The transverse-field Ising model on a 15-site fragment of the simple cubic lattice, at Γ = 3

With Pauli matrices on 15 sites, H = C − Γ Σ Xᵢ and C = Σ J ZᵢZⱼ over 18 bonds:
J = −1 on 1–3, 2–3, 2–5, 3–4, 3–6, 4–7, 5–6, 6–7, 6–8, 8–10, 9–10, 9–12, 10–11, 10–13, 11–14, 12–13, 13–14, 13–15
Bound the lowest energy E₀.

Bounds are rounded outwards (lower ones down, upper ones up), and the values g(b) are rounded down before they are summed. Errors come from the printed bounds.

C is least, −18, in 2 configurations, such as all up. So −18 − 15×3 = −63 ≤ E₀ ≤ −45, the energy with every X = 1. Give each site half of its bonds' energy, of size at most ½Σ|J|. Xᵢ anticommutes with that, so E₀ ≥ −2×√(3² + 0.5²) − 9×√(3² + 1²) − 4×√(3² + 2²) ≥ −48.966.

No off-diagonal element is positive, so E₀ ≥ min Hψ/ψ over configurations, for any ψ > 0 (Barta). Take ψ = r^(C/2) with r = 0.852. If flipping site i raises C by 2bᵢ, then Hψ/ψ = Σ g(bᵢ) with g(b) = −b/2 − 3×0.852ᵇ, which is at least −3.581 at b = 4, −3.178 at 2, −3.056 at 1, −3 at 0, −3.022 at −1, −3.133 at −2, −3.694 at −4. The worst configuration at 7 of the 19 values of C:
C | configurations | down spins of the worst | Hψ/ψ
−18 | 2 | {} | 4g(4) + 9g(2) + 2g(1) ≥ −49.038
−16 | 8 | {1} | 3g(4) + 10g(2) + g(1) + g(−1) ≥ −48.601
−14 | 36 | {2} | 3g(4) + 8g(2) + 2g(1) + g(0) + g(−2) ≥ −48.412
−6 | 2154 | {3,5} | 2g(4) + 6g(2) + g(1) + 2g(0) + g(−1) + 2g(−2) + g(−4) ≥ −48.268
0 | 6336 | {1,2,4,6} | 2g(4) + 4g(2) + g(1) + g(0) + g(−1) + 4g(−2) + 2g(−4) ≥ −48.872
6 | 2154 | {3,5,7,8,9} | g(4) + 2g(2) + g(1) + 2g(0) + g(−1) + 6g(−2) + 2g(−4) ≥ −48.201
18 | 2 | {3,5,7,8,9,11,13} | 2g(−1) + 9g(−2) + 4g(−4) ≥ −49.017
The other 12 values of C give at least −48.602, so Barta's bound is E₀ ≥ −49.038.

The eigenvector certifies −46.58080 ≤ E₀ ≤ −46.58079. It has mean X ≈ 0.96, and weight ≈ 0.0016 on the 2 minima of C. Optimized Barta and Rayleigh bounds, with sizes counted after symmetry, and errors from that upper end relative to the 1.58079 that it gains below −45:
  log ψ ∝ C (1 parameter): −49.028 (155%) and −46.547 (2.1%)
  a weight per bond (6 parameters): −48.797 (140%) and −46.548 (2.1%)
  + ZᵢZⱼ at distance 2 (15 parameters, 0.2 s): −47.000 (27%) and −46.5792 (0.10%)
  + all ZᵢZⱼ (33 parameters, 0.4 s): −46.734 (9.7%) and −46.58054 (0.016%)
  + any function of each bᵢ (37 parameters, 0.7 s): −46.638 (3.6%) and −46.58073 (<0.01%)
Minimizing ⟨H⟩ subject only to ⟨O†O⟩ ≥ 0 needs no enumeration. It gives −46.633 (3.3%; 105 moments) with O spanned by 1 and single Paulis, −46.633 (3.3%; 195 moments) with bond ZZ too and −46.58177 (0.062%; 1057 moments, 0.8 s) with all bond strings.

The two simple lower bounds at other fields, each retuned:
Γ | anticommutation ≥ | r | Barta ≥ | E₀ ≤
0.25 | −18.46 | 0.45 | −18.73 | −18.23
1 | −23.91 | 0.674 | −24.27 | −21.64
10 | −151.27 | 0.9514 | −151.28 | −150.45